Building the Kantorovich potential of three electrons on 9 sites of a triangular lattice

A finite lattice model has three electrons, at most one per site. Along two unit vectors at 60°, the sites are A (3,0), B (1,1), C (2,1), D (3,1), E (0,2), F (1,2), G (2,2), H (2,3), J (1,4):

      A
   B C D
  E F G
       H
      J

The Coulomb pair energy 60/r is rounded to w = 60, 35, 30, 23, 20, 17 at squared distances r² = 1, 3, 4, 7, 9, 12. The mean occupations are ρ = A 0.5, B 0.2, C 0.4, D 0.4, E 0.2, F 0.3, G 0.5, H 0.3, J 0.2. A plan is a mixture of configurations (lists of occupied sites) with these means, and V is the least mean repulsion of any plan. No quantum state with these occupations has less.

The pair energies are
   B  C  D  E  F  G  H  J
A 35 60 60 23 30 35 23 17
B    60 30 60 60 35 23 20
C       60 35 60 60 30 23
D          23 35 60 35 23
E             60 30 23 23
F                60 35 30
G                   60 35
H                      60

Given any potential u on the sites, call a configuration's repulsion minus its sum of u its net energy. If c is the lowest of the 84 net energies, averaging gives V ≥ c + Σ u_i ρ_i. Start from the Hartree potential Σ_{j≠i} w_ij ρ_j, rounded: u = A 96, B 112, C 135, D 120, E 91, F 124, G 122, H 99, J 80. The lowest is BDH, with c = 88 − 112 − 120 − 99 = −243, so V ≥ −243 + 334.5 = 91.5.

If every lowest configuration has at most k electrons in a set S, but ρ(S) > k, raising u on S by δ gains δ(ρ(S) − k), until a fuller configuration ties. Each step scans many sets for an S with a large gain. It lists the configurations that are lowest, then one that ties with them soonest and its present net energy.
1. S = ACDG has ρ = 1.8 but gets 1 from BDH. BDG has 2 there, at 125 − 112 − 120 − 122 = −229, so δ = 14. Now u = (110, 112, 149, 134, 91, 124, 136, 99, 80), c = −257, V ≥ 102.7.
2. S = AEFGHJ has ρ = 2 but gets 1 from BDG, BDH, CDH, CDJ. ABG has 2 there, at 105 − 110 − 112 − 136 = −253, so δ = 4. Now u = (114, 112, 149, 134, 95, 128, 140, 103, 84), c = −261, V ≥ 106.7.
3. S = ACF has ρ = 1.2 but gets at most 1 from ABG, AEG, BDG, BDH, CDH, CDJ. AFG has 2 there, at 125 − 114 − 128 − 140 = −257, so δ = 4. Now u = (118, 112, 153, 134, 95, 132, 140, 103, 84), c = −265, V ≥ 107.5.
4. S = BCEFGHJ has ρ = 2.1 but gets 2 from ABG, AEG, AFG, AFH, CDH, CDJ. CEG has 3 there, at 125 − 153 − 95 − 140 = −263, so δ = 2. Now u = (118, 114, 155, 134, 97, 134, 142, 105, 86), c = −269, V ≥ 107.7.
5. S = BDEF has ρ = 1.1 but gets 1 from ABG, AEG, AFG, AFH, CDH, CDJ, CEG, CEH, CFH. CDE has 2 there, at 118 − 155 − 134 − 97 = −268, so δ = 1. Now u = (118, 115, 155, 135, 98, 135, 142, 105, 86), c = −270, V ≥ 107.8.

The lowest configurations can now be mixed into ρ, and such a plan attains the bound:
probability | configuration | repulsion | sum of u
0.2 | ABG | 35 + 35 + 35 = 105 | 375
0.2 | AEG | 23 + 35 + 30 = 88 | 358
0.2 | CDJ | 60 + 23 + 23 = 106 | 376
0.1 | AFG | 30 + 35 + 60 = 125 | 395
0.1 | CDH | 60 + 30 + 35 = 125 | 395
0.1 | CFH | 60 + 30 + 35 = 125 | 395
0.1 | DFH | 35 + 35 + 35 = 105 | 375
Hence V = 0.2·105 + 0.2·88 + 0.2·106 + 0.1·125 + 0.1·125 + 0.1·125 + 0.1·105 = 107.8, which is 59.35 below the mean field, Σ_{i<j} w_ij ρ_i ρ_j = 167.15. Relative to that 59.35, the gap was 27% initially, 8.6% after step 1, 0.51% after step 3 and 0.17% after step 4.